Low levels of a shifted logarithmic potential, bounded by tangent power laws

In the continuum in three dimensions, H = −∇² + V(r) (ħ = 1, mass ½), with V(r) = 50 ln(1 + r). A level (n,ℓ) has n radial nodes and angular momentum ℓ. Bound (0,0), (0,1), (1,0), (0,2), (1,1), (0,3), (1,2), (2,1) and (3,0), with errors relative to each level's kinetic energy.

Bounds are rounded outwards (lower ones down, upper ones up). Errors and gaps come from the printed numbers.

Here V′ = 50/(1 + r) is positive, and V″ = −50/(1 + r)². If V is a convex function of h(r), each tangent c + a h lies below V and bounds every level from below, by min–max. Concavity gives upper bounds. Any contact radius t is valid. The tables round the best t, and give the tangent's a and c, the level in the potential a h, and the bound that results. Errors are measured from the middle of the node count's intervals, in the last table.

For h = −1/r, rV″ + 2V′ = 50(2 + r)/(1 + r)² is positive, so V is convex in h. Then a = 50t²/(1 + t) and c = 50(ln(1 + t) + t/(1 + t)). The Coulomb levels give E ≥ c − 0.25a²/N², with N = n + ℓ + 1. This is best where t³V′ = 50t³/(1 + t) equals 2N².
level | N | t | a | c | level of a h | lower | error
(0,0) | 1 | 0.38 | 5.232 | 29.872 | −6.843 | 23.02 | 54%
(0,1) | 2 | 0.64 | 12.49 | 44.25 | −9.75 | 34.5 | 28%
(1,0) | 2 | 0.64 | 12.49 | 44.25 | −9.75 | 34.5 | 77%
(0,2) | 3 | 0.88 | 20.596 | 54.97 | −11.78 | 43.1 | 20%
(1,1) | 3 | 0.88 | 20.596 | 54.97 | −11.78 | 43.1 | 54%
(0,3) | 4 | 1.1 | 28.81 | 63.29 | −12.97 | 50.3 | 14%
(1,2) | 4 | 1.1 | 28.81 | 63.29 | −12.97 | 50.3 | 40%
(2,1) | 4 | 1.1 | 28.81 | 63.29 | −12.97 | 50.3 | 65%
(3,0) | 4 | 1.1 | 28.81 | 63.29 | −12.97 | 50.3 | 87%

For h = r², rV″ − V′ = −50(1 + 2r)/(1 + r)² is negative, so V is concave in h. Then a = 25/(t(1 + t)) and c = 50 ln(1 + t) − 25t/(1 + t). The oscillator gives E ≤ c + M√a, with M = 4n + 2ℓ + 3. This is best where t³V′ = 50t³/(1 + t) equals 0.5M².
level | M | t | a | c | level of a h | upper | error
(0,0) | 3 | 0.51 | 32.463 | 12.162 | 17.093 | 29.26 | 25%
(0,1) | 5 | 0.76 | 18.69 | 17.47 | 21.62 | 39.1 | 16%
(1,0) | 7 | 0.99 | 12.69 | 21.97 | 24.94 | 47.0 | 32%
(0,2) | 7 | 0.99 | 12.69 | 21.97 | 24.94 | 47.0 | 13%
(1,1) | 9 | 1.22 | 9.231 | 26.14 | 27.34 | 53.5 | 27%
(0,3) | 9 | 1.22 | 9.231 | 26.14 | 27.34 | 53.5 | 9.9%
(1,2) | 11 | 1.43 | 7.194 | 29.68 | 29.50 | 59.2 | 24%
(2,1) | 13 | 1.65 | 5.7176 | 33.16 | 31.08 | 64.3 | 33%
(3,0) | 15 | 1.86 | 4.6996 | 36.2823 | 32.5178 | 68.9 | 38%

For h = ln r, rV″ + V′ = 50/(1 + r)² is positive, so V is convex in h. Then a = 50t/(1 + t) and c = 50(ln(1 + t) − t ln(t)/(1 + t)). By scaling, E ≥ c + a[ε − ½ ln a], where ε is a node-count bound for −∇² + ln r.
level | ε | t | a | c | level of a h | lower | error
(0,0) | 1.0443 | 0.44 | 15.278 | 30.775 | −4.872 | 25.90 | 18%
(0,1) | 1.6411 | 0.69 | 20.414 | 33.811 | 2.715 | 36.52 | 8.8%
(1,0) | 1.8474 | 0.81 | 22.376 | 34.38 | 6.57 | 40.9 | 21%
(0,2) | 2.0133 | 0.93 | 24.093 | 34.624 | 10.175 | 44.79 | 5.5%
(1,1) | 2.1509 | 1.03 | 25.37 | 34.65 | 13.55 | 48.2 | 14%
(0,3) | 2.2841 | 1.15 | 26.744 | 34.536 | 17.141 | 51.67 | 3.8%
(1,2) | 2.3874 | 1.25 | 27.78 | 34.348 | 20.147 | 54.4 | 11%
(2,1) | 2.4909 | 1.36 | 28.81 | 34.07 | 23.35 | 57.4 | 15%
(3,0) | 2.5957 | 1.49 | 29.92 | 33.68 | 26.82 | 60.5 | 19%

For h = r, V″ = −50/(1 + r)² is negative, so V is concave in h. Then a = 50/(1 + t) and c = 50(ln(1 + t) − t/(1 + t)). By scaling, E ≤ c + ε a^(2/3), where ε is a node-count bound for −∇² + r.
level | ε | t | a | c | level of a h | upper | error
(0,0) | 2.3382 | 0.48 | 33.7838 | 3.386 | 24.435 | 27.83 | 6.9%
(0,1) | 3.3613 | 0.73 | 28.902 | 6.308 | 31.656 | 37.97 | 5.3%
(1,0) | 4.088 | 0.92 | 26.042 | 8.66 | 35.92 | 44.6 | 11%
(0,2) | 4.2482 | 0.96 | 25.510 | 9.157 | 36.814 | 45.98 | 4.4%
(1,1) | 4.8845 | 1.14 | 23.364 | 11.40 | 39.92 | 51.4 | 11%
(0,3) | 5.051 | 1.19 | 22.831 | 12.026 | 40.650 | 52.68 | 3.8%
(1,2) | 5.6298 | 1.36 | 21.19 | 14.12 | 43.11 | 57.3 | 10%
(2,1) | 6.2077 | 1.53 | 19.763 | 16.17 | 45.38 | 61.6 | 14%
(3,0) | 6.7868 | 1.71 | 18.45 | 18.30 | 47.39 | 65.7 | 16%

A validated node count gives the true levels. They are shown with the gap between the best bounds above, the uncertified kinetic energy and mean radius, and the local power 1 + rV″/V′ there:
level | E between | envelope gap | ⟨T⟩ | ⟨r⟩ | power
(0,0) | 27.288 and 27.289 | 25% | 7.86 | 0.491 | 0.67
(0,1) | 37.423 and 37.424 | 14% | 10.3 | 0.740 | 0.57
(1,0) | 43.30 and 43.31 | 32% | 11.4 | 0.940 | 0.52
(0,2) | 45.448 and 45.449 | 9.9% | 12.0 | 0.972 | 0.51
(1,1) | 49.99 and 50.00 | 25% | 12.8 | 1.16 | 0.46
(0,3) | 52.175 and 52.176 | 7.5% | 13.4 | 1.20 | 0.45
(1,2) | 55.90 and 55.91 | 21% | 13.9 | 1.38 | 0.42
(2,1) | 59.60 and 59.61 | 29% | 14.4 | 1.57 | 0.39
(3,0) | 63.30 and 63.31 | 35% | 14.9 | 1.75 | 0.36

Of the eight steps between these levels in order of energy, the envelopes prove (0,0) < (0,1), (0,1) < (1,0), (1,0) < (0,2), (0,2) < (1,1), (1,1) < (0,3), (0,3) < (1,2) and (1,2) < (2,1). Convexity in −1/r itself (Baumgartner–Grosse–Martin) puts (1,0) above (0,1), (1,1) above (0,2), (1,2) above (0,3), (2,1) above (1,2) and (3,0) above (2,1), in fact by 5.9, 4.5, 3.7, 3.7 and 3.7. Concavity in r² puts (1,0) below (0,2) and (1,1) below (0,3), in fact by 2.1 and 2.2.